Exact dimer ground states of a spin-(1, 1, ½, ½) chain with two dimers per cell

Each cell n ∈ ℤ has spins aₙ, bₙ, cₙ and dₙ of lengths 1, 1, ½ and ½ (ħ = 1), in that order. With Tₙ = aₙ + bₙ and Uₙ = cₙ + dₙ,

H = D + λV, D = Σₙ [0.5 Tₙ² + 0.5 Uₙ²], V = Σₙ [dₙ·Tₙ₊₁ + bₙ·Uₙ + 2 bₙ₊₁·Uₙ].

Singlets on these dimers have energy 0. Bracket the range −λ₋ ≤ λ ≤ λ₊ in which no state is lower.

Bounds are rounded outwards (lower ones down, upper ones up), but values after ≈ are rounded to the nearest. Percentages come from the printed bounds.

If C is a spin, or a sum of spins, outside a dimer of total spin T, and has length at most ℓ, then −r T²/2 ≤ C·T ≤ ℓ T²/2, with r = 1 for ℓ = ½ and ℓ + 1 otherwise, the triplet being the worst case. H ≥ 0 as long as each dimer's term in D pays for its terms in λV.

For λ > 0, the terms of V, grouped by dimer, obey dₙ₋₁·Tₙ ≥ −Tₙ²/2 and (bₙ + bₙ₊₁)·Uₙ + bₙ₊₁·Uₙ ≥ −(3 + 2) Uₙ²/2, so λ₊ ≥ 1/5. H is also the sum of the translates of

0.5 T₂² + 0.375 U₁² + 0.125 U₂² + λ[d₁·T₂ + b₂·U₂ + 2 b₂·U₁],

which on c₁…d₂ first turns negative at |λ| = 0.5641 for total spin 0, 0.3754 for 1, 0.3708 for 2 and 1.5504 for 3 (and no sooner for any other), so λ₊ ≥ 0.37.

Any state with ⟨λV⟩ < 0 wins once |λ| > ⟨D⟩/|⟨V⟩|. Trial states that gained little or nothing are left out. As a product state that repeats every cell, couple d₁ + a₂ (spin 3/2) with b₂ to total spin ½, pointing up, so that ⟨d₁·b₂⟩ = −5/6, ⟨a₂·b₂⟩ = −5/3, ⟨dᶻ₁⟩ = 5/18, ⟨aᶻ₂⟩ = 5/9 and ⟨bᶻ₂⟩ = −1/3; point c₁ up. Per cell this has ⟨D⟩ = 11/9 and ⟨V⟩ = −70/27, so λ₊ ≤ 33/70 ≈ 0.4714. The best state of a finite run, with singlets elsewhere, gives λ₊ ≤ 0.4466 on c₁…b₂ (total spin 1), 0.4002 on a₁…b₂ (1) and 0.3973 on c₁…b₃ (1). Matrix-product states of bond dimension χ give λ₊ ≤ 1.5753/4.0997 ≤ 0.3843 (χ = 4) and 1.4922/3.9120 ≤ 0.3815 (χ = 8). Sharing each term among its copies in a cluster, equally or optimally, gives these lower bounds on λ₊:

best cluster tried of each length | equal shares | optimized | short of 0.3815 by | time
b₁…b₂ | 0.297 | 0.297 | 22% | 0.03 s
c₁…d₂ | 0.297 | 0.370 | 3.0% | 0.03 s
c₁…a₃ | 0.297 | 0.370 | 3.0% | 0.05 s
c₁…b₃ | 0.320 | 0.3743 | 1.9% | 0.2 s
c₁…c₃ | 0.320 | 0.3743 | 1.9% | 0.5 s
c₁…d₃ | 0.313 | 0.3770 | 1.2% | 3 s

So 0.377 ≤ λ₊ ≤ 0.3815. The lower bound comes from the row c₁…d₃, and the upper from the state with χ = 8, by separate certificates that are not printed.

For λ < 0, the terms of −V, grouped by dimer, obey −dₙ₋₁·Tₙ ≥ −(1/2) Tₙ²/2 and −(bₙ + bₙ₊₁)·Uₙ − bₙ₊₁·Uₙ ≥ −(2 + 1) Uₙ²/2, so λ₋ ≥ 1/3. H is also the sum of the translates of

0.5 T₂² + (1/3) U₁² + (1/6) U₂² + λ[d₁·T₂ + b₂·U₂ + 2 b₂·U₁],

which on c₁…d₂ first turns negative at |λ| = 0.5296 for total spin 1, 0.4969 for 2, 0.7058 for 3 and 1.0000 for 4 (and no sooner for any other), so λ₋ ≥ 0.496.

As a product state that repeats every cell, couple c₁ + b₂ (spin 3/2) with a₂ to total spin ½, pointing up, so that ⟨c₁·a₂⟩ = −5/6, ⟨a₂·b₂⟩ = −5/3, ⟨cᶻ₁⟩ = 5/18, ⟨bᶻ₂⟩ = 5/9 and ⟨aᶻ₂⟩ = −1/3; point d₁ up. Per cell this has ⟨D⟩ = 11/9 and ⟨V⟩ = 170/81, so λ₋ ≤ 99/170 ≈ 0.5824. Finite runs give λ₋ ≤ 0.5722 on a₁…b₂ (total spin 1) and 0.5677 on c₁…b₃ (1). Matrix-product states give λ₋ ≤ 1.3920/2.7205 ≤ 0.5117 (χ = 4) and 1.3283/2.6210 ≤ 0.5068 (χ = 8). The shares printed above for c₁…d₂ are rounded, so its optimized bound below is higher. Clusters give these lower bounds on λ₋:

best cluster tried of each length | equal shares | optimized | short of 0.5068 by | time
b₁…b₂ | 0.466 | 0.466 | 8.1% | 0.03 s
c₁…d₂ | 0.432 | 0.4974 | 1.9% | 0.03 s
c₁…a₃ | 0.432 | 0.4974 | 1.9% | 0.04 s
c₁…b₃ | 0.431 | 0.4997 | 1.4% | 0.1 s
b₁…b₃ | 0.466 | 0.4997 | 1.4% | 1 s
c₁…d₃ | 0.430 | 0.5027 | 0.81% | 3 s

So 0.5027 ≤ λ₋ ≤ 0.5068. The lower bound comes from the row c₁…d₃, and the upper from the state with χ = 8, by separate certificates that are not printed.